LiH³⁺ at a bond length of 0.25: a lower bound from the local energy, built term by term

An electron moves around two fixed nuclei on the z axis: A, of charge 3, at z = −0.125, and B, of charge 1, at z = 0.125. Its distances are a from A and b from B. E is the ground-state energy. In atomic units, without the constant Coulomb energy between A and B,
  H = −∇²/2 + V, with V = −3/a − 1/b.
A large variational calculation gives E ≈ −7.20074 (computed), and the continuum starts at 0. The task is to prove a lower bound without a basis set.

The configurations are |a − b| ≤ 0.25 ≤ a + b. Let c = (a² + b² − 0.0625)/(2ab), the cosine of the angle between the directions to A and B. The lowest state is unique and has no nodes, so it is a function of a and b. With Δ = ∇²,
  |∇a|² = 1, |∇b|² = 1, ∇a·∇b = c, Δa = 2/a, Δb = 2/b.

The local energy of φ = exp(−S) is
  W = Hφ/φ = V + ΔS/2 − |∇S|²/2.
For any state ψ of this form, integration by parts gives ⟨ψ|H − W|ψ⟩ = ∫|∇ψ − ψ∇φ/φ|²/2 ≥ 0, so E ≥ inf W (Barta's inequality). Here S must be finite inside the region. It may have cusps, but no kink across a surface, which would add a delta function to W. W is concave in the coefficients of S, so optimizing them is a convex problem with one constraint for each configuration, and only a few constraints are active. Adding a multiple of f to S changes W at the rate Δf/2 − ∇S·∇f. It can raise the best bound by at most its coefficient times the sum of these rates, weighted by the active constraints' Lagrange multipliers. Limits are for ε → 0⁺. Where W diverges, the constraint is that its leading coefficient is not negative, and the rates are those of that coefficient. The rates use the printed coefficients. Multipliers and optimized values are only computed. The multipliers add up to 1, apart from those where W diverges, and negligible ones are left out. “Proved” means that W ≥ the bound, with its denominators cleared, was verified rigorously for all configurations by Bernstein subdivision. Proved bounds are rounded down, and the gaps and their percentages come from the bounds and E as printed.

Start with S = αa + βb, for which
  W = (α − 3)/a + (β − 1)/b − α²/2 − β²/2 − αβc.
With β = 1 and α = 3, E ≥ −8 is proved, which leaves a gap of 0.80 to the computed E.
At the optimum, the active constraints are:
  (1) a = 0.5, b = 0.75 (on the axis, on the side of A): W = −α²/2 − αβ − β²/2 + 2α + 4β/3 − 22/3, multiplier 1
  (2) a = 0.25 + ε, b = ε (at B): εW → β − 1, multiplier 2.7
  (3) a = ε, b = 0.25 + ε (at A): εW → α − 3, multiplier 2
Constraint (1) lies on a = b − 0.25, where
  W = (β − 1)/b − (α + β)²/2 + 4(α − 3)/(4b − 1).

Each new term comes from a scan of simple ones, with constants sized from the variational wave function. Every candidate in turn is added, with all the coefficients roughly optimized, and one is picked by how much of the gap it closes, with a penalty for a long Δf. The other candidates shown are sampled afterwards, favouring those that gain, but leaving out any that beat it or nearly tie. Pairs of the candidates shown are tried too, though some may be skipped. A pair is kept only if it looks clearly better than those tried that include the term picked and have no tiny coefficient. The search also tries dropping a term that it added earlier, or changing any constant in it. These tries are reported only when they are adopted.

Round 1. About 35 candidates are tried for a term γf, including these:
  f = b²/(0.5 + b), Δf = 6/(0.5 + b) − 6b/(0.5 + b)² + 2b²/(0.5 + b)³.
  f = ln(0.5 + b), Δf = 2/(b(0.5 + b)) − 1/(0.5 + b)².
  f = ab/(0.3 + a + b), Δf = 2a/(b(0.3 + a + b)) + 2b/(a(0.3 + a + b)) + 2c/(0.3 + a + b) − 2a(2 + c)/(0.3 + a + b)² − 2b(2 + c)/(0.3 + a + b)² + 4ab(1 + c)/(0.3 + a + b)³.
  f = (a − b)²/(0.05 + (a − b)²), Δf = 5(1 − 108a² + 216ab − 108b² + 320a⁴ − 1280a³b + 1920a²b² − 1280ab³ + 320b⁴)/(2ab(1 + 20a² − 40ab + 20b²)³).
  f = b²/(1 + b), Δf = 6/(1 + b) − 6b/(1 + b)² + 2b²/(1 + b)³.
  f = (a − b)⁴, Δf = 8(a − b)³/a − 8(a − b)³/b + 24(1 − c)(a − b)².
One more from the sample is left out, because its weighted sum of rates is unreliable.
With all the coefficients optimized again:
  f | rates at (1), (2), (3) | weighted sum | best γ | bound
  b²/(0.5 + b) | −2.1, 0, 0 | −2.1 | no gain (meaning under about 1% of what is left to gain)
  ln(0.5 + b) | −2.5, 2, 0 | 2.9 | no gain
  ab/(0.3 + a + b) | −1.1, 0.45, 0.45 | 1.0 | 1.2 | −7.48
  (a − b)²/(0.05 + (a − b)²) | −1.3, −2.0, −2.0 | −11 | −0.051 | −7.68
  b²/(1 + b) | −1.6, 0, 0 | −1.6 | no gain
  (a − b)⁴ | −0.042, −0.063, −0.063 | −0.34 | −3.7 | −7.56
Keep ab/(0.3 + a + b), so that S = αa + βb + γab/(0.3 + a + b).
With γ = 1.2, β = 0.59 and α = 2.593, E ≥ −7.49 is proved, which leaves a gap of 0.29.
At the optimum, the active constraints are:
  (1) a = 0.5, b = 0.25 (on the axis, on the side of B): multiplier 0.46
  (2) a = 0.25, b = 0.5 (on the axis, on the side of A): multiplier 0.46
  (3) a = 0.095, b = 0.155 (between A and B, on the side of A): multiplier 0.08
Constraint (1) lies on a = 0.25 + b, where
  W = (β − 1)/b + 4(α − 3)/(1 + 4b) + 4γb/((1 + 4b)(0.55 + 2b)) + γ(1 + 4b)/(4b(0.55 + 2b)) + γ/(0.55 + 2b) − 3γ(1 + 4b)/(4(0.55 + 2b)²) − 3γb/(0.55 + 2b)² + γb(1 + 4b)/(0.55 + 2b)³ − (α + β + 0.25γ(1 + 4b)/(0.55 + 2b) + γb/(0.55 + 2b) − 0.5γb(1 + 4b)/(0.55 + 2b)²)²/2.

Round 2. About 35 candidates are tried for a term δf, including these:
  f = a²/(1 + a), Δf = 6/(1 + a) − 6a/(1 + a)² + 2a²/(1 + a)³.
  f = (a − b)⁴.
  f = (a − b)²/(1/200 + (a − b)²), Δf = 25(1 − 648a² + 1296ab − 648b² + 3200a⁴ − 12800a³b + 19200a²b² − 12800ab³ + 3200b⁴)/(ab(1 + 200a² − 400ab + 200b²)³).
  f = ln(1 + ab), Δf = 2a/(b(1 + ab)) + 2b/(a(1 + ab)) + 2c/(1 + ab) − a²/(1 + ab)² − b²/(1 + ab)² − 2abc/(1 + ab)².
With all the coefficients optimized again:
  f | rates at (1), (2), (3) | weighted sum | best δ | bound
  a²/(1 + a) | −0.69, 0.60, 2.2 | 0.13 | 0.063 | −7.476
  (a − b)⁴ | −0.13, −0.13, 0.087 | −0.11 | −1.7 | −7.374
  (a − b)²/(1/200 + (a − b)²) | −1.1, −1.1, −180 | −15 | no gain
  ln(1 + ab) | 0.38, 0.38, 1.1 | 0.44 | 0.13 | −7.429
Keep (a − b)⁴, so that S = αa + βb + γab/(0.3 + a + b) + δ(a − b)⁴.
With δ = −1.6, γ = 1, β = 0.62 and α = 2.643, E ≥ −7.382 is proved, which leaves a gap of 0.18.
At the optimum, the active constraints are:
  (1) a = 0.506, b = 0.286 (on the side of B): multiplier 0.56
  (2) a = 0.254, b = 0.448 (on the side of A): multiplier 0.37
  (3) a = 0.065, b = 0.185 (between A and B, on the side of A): multiplier 0.07
Constraint (3) lies on a = 0.125 + 0.5ℓ, b = 0.125 − 0.5ℓ for some ℓ, where
  W = −50γ(1 − 4ℓ)/121 − 20γ/11 − 50γ(1 + 4ℓ)/121 + 24δℓ² + 8(α − 3)/(1 + 4ℓ) + 20γ(1 − 4ℓ)/(11(1 + 4ℓ)) + 32δℓ³/(1 + 4ℓ) + 8(β − 1)/(1 − 4ℓ) + 20γ(1 + 4ℓ)/(11(1 − 4ℓ)) − 32δℓ³/(1 − 4ℓ) − (α − β + 5γ(1 − 4ℓ)/22 − 5γ(1 + 4ℓ)/22 + 8δℓ³)²/2.

Round 3. About 35 candidates are tried for a term ηf, including these:
  f = (a − b)⁶, Δf = 12(a − b)⁵/a − 12(a − b)⁵/b + 60(1 − c)(a − b)⁴.
  f = ln(0.1 + a), Δf = 2/(a(0.1 + a)) − 1/(0.1 + a)².
  f = ln(0.1 + ab), Δf = 2a/(b(0.1 + ab)) + 2b/(a(0.1 + ab)) + 2c/(0.1 + ab) − a²/(0.1 + ab)² − b²/(0.1 + ab)² − 2abc/(0.1 + ab)².
  f = a/(a + b), Δf = 2/(a(a + b)) − 2(2 + c)/(a + b)² − 2a/(b(a + b)²) + 4a(1 + c)/(a + b)³.
  f = ln(1 + a + b), Δf = 2/(a(1 + a + b)) + 2/(b(1 + a + b)) − 2(1 + c)/(1 + a + b)².
  f = ab, Δf = 2a/b + 2b/a + 2c. It makes ε²W → −2η² at a = 1/ε + 0.25, b = 1/ε, so η = 0.
With all the coefficients optimized again:
  f | rates at (1), (2), (3) | weighted sum | best η | bound
  (a − b)⁶ | −0.0015, 0.0022, 0.012 | 0.00081 | 9.9 | −7.369
  ln(0.1 + a) | −4.2, −3.2, 61 | 0.73 | no gain
  ln(0.1 + ab) | −3.5, −1.8, 17 | −1.4 | −0.022 | −7.344
  a/(a + b) | 0.17, −0.20, 31 | 2.2 | 0.0096 | −7.361
  ln(1 + a + b) | −1.63, −1.18, 16.6 | −0.19 | −0.070 | −7.362
Keep ln(0.1 + ab), so that S = αa + βb + γab/(0.3 + a + b) + δ(a − b)⁴ + η ln(0.1 + ab).
With η = −0.023, δ = −1.4, γ = 1.15, β = 0.61 and α = 2.647, E ≥ −7.349 is proved, which leaves a gap of 0.15.
At the optimum, the active constraints are:
  (1) a = 0.498, b = 0.275 (on the side of B): multiplier 0.52
  (2) a = 0.197, b = 0.379 (on the side of A): multiplier 0.34
  (3) a = 1/ε, b = 1/ε + 0.25 (far away, on the axis, on the side of A): W → −α²/2 − αβ − αγ/2 − β²/2 − βγ/2 − γ²/8, multiplier 0.08
  (4) a = 0.0715, b = 0.1785 (between A and B, on the side of A): multiplier 0.06

Round 4. About 35 candidates are tried for a term ζf, including these:
  f = ln(0.2 + b), Δf = 2/(b(0.2 + b)) − 1/(0.2 + b)².
  f = (a − b)²/(0.05 + (a − b)²).
  f = (a − b)³, Δf = −6a²/b + 30a + 6b²/a − 30b − 12ac + 12bc.
  f = ln(0.5 + a), Δf = 2/(a(0.5 + a)) − 1/(0.5 + a)².
  f = ln(1 + a), Δf = 2/(a(1 + a)) − 1/(1 + a)².
With all the coefficients optimized again:
  f | rates at (1), (2), (3), (4) | weighted sum | best ζ | bound
  ln(0.2 + b) | −2.2, −2.3, 0, 17 | −0.91 | −0.020 | −7.332
  (a − b)²/(0.05 + (a − b)²) | −4.3, −6.9, 0, 2.5 | −4.4 | −0.016 | −7.316
  (a − b)³ | −0.19, −0.018, 0, −1.2 | −0.18 | −0.20 | −7.324
  ln(0.5 + a) | −2.2, 1.1, 0, 19 | 0.37 | 0.026 | −7.341
  ln(1 + a) | −1.35, 0.904, 0, 10.5 | 0.24 | 0.081 | −7.338
Keep (a − b)²/(0.05 + (a − b)²), so that S = αa + βb + γab/(0.3 + a + b) + δ(a − b)⁴ + η ln(0.1 + ab) + ζ(a − b)²/(0.05 + (a − b)²).
With ζ = −0.016, η = −0.023, δ = −2, γ = 0.78, β = 0.7 and α = 2.736, E ≥ −7.32 is proved, which leaves a gap of 0.12.
At the optimum, the active constraints are:
  (1) a = 0.228, b = 0.414 (on the side of A): multiplier 0.51
  (2) a = 0.466, b = 0.255 (on the side of B): multiplier 0.33
  (3) a = 1/ε, b = 1/ε + 0.25 (far away, on the axis, on the side of A): W → −α²/2 − αβ − αγ/2 − β²/2 − βγ/2 − γ²/8, multiplier 0.06
  (4) a = 0.2, b = 0.21 (on the side of A): multiplier 0.06
  (5) a = 0.12, b = 0.13 (between A and B, on the side of A): multiplier 0.04

Round 5. Try other constants in the term ln(0.1 + ab), written as ln(k + ab):
  k = 0.02: −7.271
  k = 0.05: −7.288
  k = 0.3: −7.297
  k = 0.5: −7.286
Keep k = 0.02, so that S = αa + βb + γab/(0.3 + a + b) + δ(a − b)⁴ + η ln(0.02 + ab) + ζ(a − b)²/(0.05 + (a − b)²).
With ζ = −0.02, η = −0.014, δ = −3, γ = 0.44, β = 0.762 and α = 2.81, E ≥ −7.275 is proved, which leaves a gap of 0.074.
At the optimum, the active constraints are:
  (1) a = 0.614, b = 0.404 (on the side of B): multiplier 0.7097
  (2) a = 0.097, b = 0.283 (on the side of A): multiplier 0.16
  (3) a = 0.18, b = 0.19 (on the side of A): multiplier 0.13
  (4) a = 0.24, b = 0.01 (between A and B, on the side of B): multiplier 0.0003

Round 6. About 30 candidates are tried for a term κf, including these:
  f = ab/(3 + a + b), Δf = 2a/(b(3 + a + b)) + 2b/(a(3 + a + b)) + 2c/(3 + a + b) − 2a(2 + c)/(3 + a + b)² − 2b(2 + c)/(3 + a + b)² + 4ab(1 + c)/(3 + a + b)³.
  f = ln(0.3 + a + b), Δf = 2/(a(0.3 + a + b)) + 2/(b(0.3 + a + b)) − 2(1 + c)/(0.3 + a + b)².
  f = (a − b)²/(0.02 + (a − b)²), Δf = 25(1 − 198a² + 396ab − 198b² + 800a⁴ − 3200a³b + 4800a²b² − 3200ab³ + 800b⁴)/(4ab(1 + 50a² − 100ab + 50b²)³).
  f = ln(1 + b), Δf = 2/(b(1 + b)) − 1/(1 + b)².
  f = b²/(0.1 + b²), Δf = 6/(0.1 + b²) − 14b²/(0.1 + b²)² + 8b⁴/(0.1 + b²)³.
  f = ln(0.5 + a).
  f = (a − b)³.
With all the coefficients optimized again:
  f | rates at (1), (2), (3), (4) | weighted sum | best κ | bound
  ab/(3 + a + b) | −0.204, 0.703, 0.345, 7.18 | 0.015 | 0.10 | −7.270
  ln(0.3 + a + b) | −3.58, 9.12, 7.79, 189 | −0.012 | no gain
  (a − b)²/(0.02 + (a − b)²) | −2.5, −24, 90, −200 | 6.0 | 0.0046 | −7.253
  ln(1 + b) | −1.1, 0.80, 3.2, 100 | −0.21 | −0.019 | −7.269
  b²/(0.1 + b²) | −3.5, 0.061, 8.3, 30 | −1.4 | −0.0019 | −7.269
  ln(0.5 + a) | −2.26, 10.3, 2.78, 2.52 | 0.41 | 0.0059 | −7.269
  (a − b)³ | −0.073, 0.011, −0.055, −13 | −0.061 | −0.19 | −7.265
Keep (a − b)²/(0.02 + (a − b)²), so that S = αa + βb + γab/(0.3 + a + b) + δ(a − b)⁴ + η ln(0.02 + ab) + ζ(a − b)²/(0.05 + (a − b)²) + κ(a − b)²/(0.02 + (a − b)²).
With κ = 0.005, ζ = −0.029, η = −0.014, δ = −2.7, γ = 0.43, β = 0.763 and α = 2.806, E ≥ −7.254 is proved, which leaves a gap of 0.053.
At the optimum, the active constraints are:
  (1) a = 0.63, b = 0.421 (on the side of B): multiplier 0.5095
  (2) a = 0.177, b = 0.235 (on the side of A): multiplier 0.21
  (3) a = 0.123, b = 0.302 (on the side of A): multiplier 0.14
  (4) a = 0.373, b = 0.56 (on the side of A): multiplier 0.14
  (5) a = 0.2477, b = 0.0023 (between A and B, on the side of B): multiplier 0.0005

Round 7. About 30 candidates are tried for a term νf, including these:
  f = ln(1 + b).
  f = b²/(1 + b).
  f = (a − b)³.
  f = ln(0.5 + b).
  f = a²/(0.1 + a), Δf = 6/(0.1 + a) − 6a/(0.1 + a)² + 2a²/(0.1 + a)³.
With all the coefficients optimized again:
  f | rates at (1), (2), (3), (4), (5) | weighted sum | best ν | bound
  ln(1 + b) | −1.1, 1.8, 0.39, −1.3, 430 | −0.095 | −0.016 | −7.251
  b²/(1 + b) | −0.29, 1.4, 0.82, −0.76, 3.0 | 0.16 | 0.0097 | −7.251
  (a − b)³ | −0.067, −0.25, −0.070, 0.0036, −75 | −0.13 | −0.15 | −7.237
  ln(0.5 + b) | −1.95, 2.70, 0.330, −2.08, 867 | −0.24 | −0.0057 | −7.252
  a²/(0.1 + a) | −2.04, 2.67, 4.69, −0.855, 2.48 | 0.059 | 0.027 | −7.251
Keep (a − b)³, so that S = αa + βb + γab/(0.3 + a + b) + δ(a − b)⁴ + η ln(0.02 + ab) + ζ(a − b)²/(0.05 + (a − b)²) + κ(a − b)²/(0.02 + (a − b)²) + ν(a − b)³.
With ν = −0.15, κ = 0.006, ζ = −0.03, η = −0.015, δ = −2.5, γ = 0.46, β = 0.749 and α = 2.804, E ≥ −7.239 is proved, which leaves a gap of 0.038.

In all, S = 2.804a + 0.749b + 0.46ab/(0.3 + a + b) − 2.5(a − b)⁴ − 0.015 ln(0.02 + ab) − 0.03(a − b)²/(0.05 + (a − b)²) + 0.006(a − b)²/(0.02 + (a − b)²) − 0.15(a − b)³
gives E ≥ −7.239. The gap is 4.8% of the first one, and 0.53% of the binding energy. Optimized, all the terms give −7.237, and leaving out one that was added earlier would give:
  without ab/(0.3 + a + b): −7.274
  without (a − b)⁴: −7.41
  without ln(0.02 + ab): −7.307
  without (a − b)²/(0.05 + (a − b)²): −7.303
  without (a − b)²/(0.02 + (a − b)²): −7.265